Local-energy lower bounds in the S sector of (p̄, π⁻, d)

Particle 1 is an antiproton of mass 6.723, 2 is a pion of mass 1, and 3 is a deuteron of mass 13.44, idealized as nonrelativistic point charges in continuous space. With ħ, e and the pion's mass set to 1,
H = p₁²/13.446 + p₂²/2 + p₃²/26.88 − 1/r₁ − 1/r₂ + 1/r₁₂,
where r₁ and r₂ are measured from particle 3 and p₃ = −p₁ − p₂.
The S sector has L = 0 and even parity. Its continuum starts at E∞ = −2.24066656…, the 1s energy of (p̄, d), whose reduced mass is about 4.481. Bound the bottom E₁ of its spectrum from below without knowing any higher level, with gaps relative to |E∞|.

Bounds are rounded outwards (lower ones down, upper ones up). Gaps come from the printed numbers, as does the final percentage, which is rounded up.

Barta's inequality. Take φ = exp(−S), which needn't be normalizable. Writing ψ = φf gives ⟨H⟩ = ∫ |φ|² Σᵢ|∇ᵢf|²/(2mᵢ) + ⟨Hφ/φ⟩, so E₁ is at least the infimum of the local energy Hφ/φ = V + Σᵢ(ΔᵢS − |∇ᵢS|²)/(2mᵢ). The poles of the potential V cancel if S's slope in each distance is exactly that pair's reduced mass times its attraction, here 4.4813331 × 1, (336/361) × 1 and −(6723/7723) × 1. That gives S₀ ≈ 4.48133r₁ + 0.930748r₂ − 0.870517r₁₂ and, with θᵢ the angle at particle i,
Hφ/φ ≈ −3.141 + 0.580 cos θ₁ + 0.810 cos θ₂ − 0.310 cos θ₃.
This is least on a straight line, since a stationary triangle would need all three cosines' coefficients to share a strict sign. With particle 1, 2 or 3 in the middle it is −3.221, −3.681 or −1.441, so E₁ ≥ −3.69. Dropping the repulsion and p₃² gives −3.8615, which is worse. From above, 111 Hylleraas terms reach only −2.2406361, so the bound is E₁ ≤ E∞ ≤ −2.2406665.

Cubic corrections. Take S = S₀ + P/(ℓ² + r₁² + r₂²) with ℓ = 0.7, where the cubic P leaves those slopes unchanged wherever two particles meet. Hφ/φ is concave in P, so the best P solves a convex problem. Its terms were dropped one at a time, always the one least missed on a sample of triangles. The table admits them in the reverse order, and gives the best bound so far:
term added | E₁ ≥ | gap/|E∞|
r₁₂² | −3.69 | 0.65
r₂(r₁² − r₁₂²) | −3.69 | 0.65
r₁³ | −3.46 | 0.54
r₂³ | −2.916 | 0.30
r₁(r₂² − r₁₂²) | −2.826 | 0.26
[r₁r₂(r₁ + r₂ − r₁₂) + r₁₂(r₁² + r₂²)/2] | −2.796 | 0.25
r₁₂³ | −2.523 | 0.13
r₁₂(r₁² − r₂²) | −2.396 | 0.069
r₁² | −2.375 | 0.060
r₂² | −2.369 | 0.057
With all the terms, ℓ = 0.3 gives −2.429, ℓ = 2 gives −2.404 and ℓ = 6 gives −2.693.

Certificates. Clearing denominators turns Hφ/φ − E into a polynomial of degree 11, and its Bernstein coefficients are checked to be nonnegative on boxes of size and shape that cover all triangles, however large. With P's coefficients rounded, which can cost a little,
P = 0.29r₁₂² − 0.92r₁³ − 0.46r₂³ − 0.46r₂(r₁² − r₁₂²) proves E₁ ≥ −2.924;
P = 0.245r₁₂² − 1.37r₁³ − 0.914r₂³ − 0.715r₁₂³ − 1.11r₁(r₂² − r₁₂²) − 1.19r₂(r₁² − r₁₂²) + 1.18[r₁r₂(r₁ + r₂ − r₁₂) + r₁₂(r₁² + r₂²)/2] proves E₁ ≥ −2.525;
P = 0.214r₁₂² − 1.248r₁³ − 1.027r₂³ − 0.6883r₁₂³ − 1.124r₁(r₂² − r₁₂²) − 1.062r₂(r₁² − r₁₂²) − 0.3958r₁₂(r₁² − r₂²) + 1.203[r₁r₂(r₁ + r₂ − r₁₂) + r₁₂(r₁² + r₂²)/2] proves E₁ ≥ −2.397. On a few triangles, the local energy of S₀ compares as follows with that for the last P, whose three parts use the unrounded slopes:
r₁, r₂, r₁₂ | Hφ/φ for S₀ | S's three slopes | V | terms linear in S | quadratic term | Hφ/φ
0.2, 0.4, 0.4 | −2.36 | 4.30, 0.725, −0.244 | −5.00 | 5.93 | −2.24 | −1.31
0.2, 0.4, 0.6 | −1.44 | 4.44, 1.06, −0.342 | −5.833 | 7.117 | −1.931 | −0.647
0.2, 1, 0.8 | −3.22 | 4.32, 0.128, 0.335 | −4.75 | 5.35 | −2.03 | −1.43
0.2, 1, 1.2 | −1.44 | 4.50, 0.570, 0.0402 | −5.1667 | 5.3905 | −2.2951 | −2.0713
0.4, 0.2, 0.2 | −3.68 | 3.79, 0.889, −0.516 | −2.50 | 3.75 | −2.60 | −1.35
0.4, 0.6, 0.8 | −1.96 | 4.03, 0.796, −0.0161 | −2.9167 | 3.0414 | −2.0750 | −1.9503
1, 0.4, 0.8 | −3.06 | 3.10, 1.14, −0.0323 | −2.25 | 3.49 | −1.94 | −0.70
1.2, 1.6, 2 | −2.14 | 3.47, 0.563, 0.316 | −0.96 | 0.73 | −1.81 | −2.04

What holds the cubic bound down at ℓ = 0.7. The dual optimum (uncertified) is a distribution over the triangles where Hφ/φ is least. Each row merges nearby triangles and shows the heaviest:
weight | r₁, r₂, r₁₂
49% | 0.49, 1.39, 1.66
21% | ≈ 0, 1.33, 1.33 (flat)
16% | infinitely large, as 1.00 : 1.00 : ≈ 0 (flat)
6% | infinitely large, as 0.01 : 0.99 : 1.00 (flat)
2% | infinitely large, as 1.00 : ≈ 0 : 1.00 (flat)
2% | 0.235, 0.235, ≈ 0 (flat)
4% | all others

Higher degrees. Take S = S₀ + P/(ℓ² + r₁² + r₂²)ⁿ, with P of degree 2n + 1 and ℓ from a coarse scan:
n | coefficients | ℓ | E₁ ≥ | gap/|E∞| | seconds
1 | 10 | 0.7 | −2.369 | 0.057 | 2
2 | 40 | 1 | −2.2406891 | 1.0e-5 | 20
At n = 2 the search stopped at its tolerance, 1e-5 of the energy.
So −2.2406891 ≤ E₁ ≤ −2.2406665. That doesn't decide whether the π⁻ binds, but any binding is under 0.0011% of |E∞|.